The ground-state spin of spins 3/2 on a triangulated polyhedron with 9 vertices

All 9 sites have spin s = 3/2. H = Σ J Sᵢ·Sⱼ over 21 bonds:
J = 1 on the path 1–2–…–9, 1–3, 1–4, 1–5, 2–5, 2–6, 3–6, 4–6, 4–7, 4–8, 5–8, 5–9, 6–9, 7–9
Without diagonalizing, which total spin from 1/2 to 27/2 has the least energy E(S)? M is the total Sᶻ.

Bounds are rounded outwards (lower ones down, upper ones up). Differences and the percentage come from the printed bounds.

Lieb–Mattis fails on the loop 1–2–3–1, with its 3 antiferromagnetic bonds. A best collinear state turns 3, 5, 7 down and frustrates 1–2, 1–4, 2–6, 4–6, 4–8, 6–9, 8–9, for an energy −47.25 + 2×15.75 = −15.75 and |M| = 9/2. Others tie with it at |M| = 3/2.

S(A) sums the spins on the sites A, and a ⊗ b → c gives the sizes of two spins and of their sum. In a coupled state Sᵢ acts as gᵢS(A) (projection theorem), with g = 1 at first. Joining A to B adds the energy K times the product S(A)·S(B), where K = Σ J gᵢgⱼ over the bonds between them:
  Align S(1,6,8) to 9/2: g = 1/3.
  Align S(2,4,9) to 9/2: g = 1/3.
  Align S(3,5,7) to 9/2: g = 1/3.
  S(1,6,8) with S(2,4,9), 9/2 ⊗ 9/2 → 5: product (30 − 24.75 − 24.75)/2 = −9.75, K = 7×1×(1/3)×(1/3) = 7/9, energy −91/12; g scales by 1/2 and 1/2.
  S(1,2,4,6,8,9) with S(3,5,7), 5 ⊗ 9/2 → 1/2: product (0.75 − 30 − 24.75)/2 = −27, K = 14×1×(1/6)×(1/3) = 7/9, energy −21.
So min E ≤ −91/12 − 21 = −343/12, with S = 1/2. A matrix-product state certifies E(1/2) ≤ −29.33. Any sector with a lower bound above that is out.

Split H − 3M into solvable pieces, whose minima add up to a lower bound. M′ is a piece's own M:
  0.5 S(1,2,5)² − 1.5M′ is least at spin 1/2: 0.5×0.75 − 1.5×(1/2) = −0.375; likewise S(1,3,4)², S(2,3,6)², S(4,7,8)², S(5,8,9)² and S(6,7,9)²
  0.5 S(4,5,6)² is least at spin 1/2: 0.5×0.75 = 0.375
The pieces' fields total 2×1.5 = 3 on every site. Subtract the squares' s(s+1) terms, 39.375. The sum is −6×0.375 + 0.375 − 39.375 = −41.25, so at M = S, E(S) ≥ −41.25 + 3S. That reaches −29.33 at S ≈ 3.97, and excludes S ≥ 9/2.

A moment bound minimizes ⟨H⟩ requiring only ⟨O†O⟩ ≥ 0 for spin polynomials O of a given degree (at degree 3, scalars and vectors on connected sites), and that S² acts as S(S+1) in the moments used. Optimality adds two facts about a sector's lowest state: ⟨[H, Sᵢ·Sⱼ×Sₖ]⟩ = 0, and ⟨[O, [H, O]]⟩ ≥ 0 for O = Σ c Sᵢ·Sⱼ. Certified bounds on E(S) (costs are for S = 1/2), with a dash where one wasn't run:
S | multiplets | degree 1 (6 moments, <0.1 s) ≥ | degree 2 (80, <0.1 s) ≥ | + optimality (80, 0.1 s) ≥ | + degree 3 (646, 1 s) ≥ | trial ≤
1/2 | 2400 | −39.125 | −29.614 | −29.591 | −29.358 | −29.330
3/2 | 4269 | −38.123 | −28.638 | −28.592 | −28.351 | −28.279
5/2 | 5256 | −36.447 | −26.971 | – | – | –
7/2 | 5300 | −34.086 | −24.603 | – | – | –
The spins not listed are already excluded.

Degree 1 removes none; degree 2 removes S = 3/2, 5/2 and 7/2. E(1/2) is enclosed to 0.028 (0.095% of 29.33). So the ground state has S = 1/2, and not the collinear 3/2 or 9/2. The lowest level of another spin lies between −28.351 + 29.33 = 0.979 and −28.279 + 29.358 = 1.079 higher.

Uncertified, symmetrized ⟨Sᵢ·Sⱼ⟩ at S = 1/2 in the last relaxation (trial state in brackets), for one bond of each symmetry class: −1.50 (−1.50) on 1–2, −1.37 (−1.37) on 1–4, −1.29 (−1.29) on 4–5.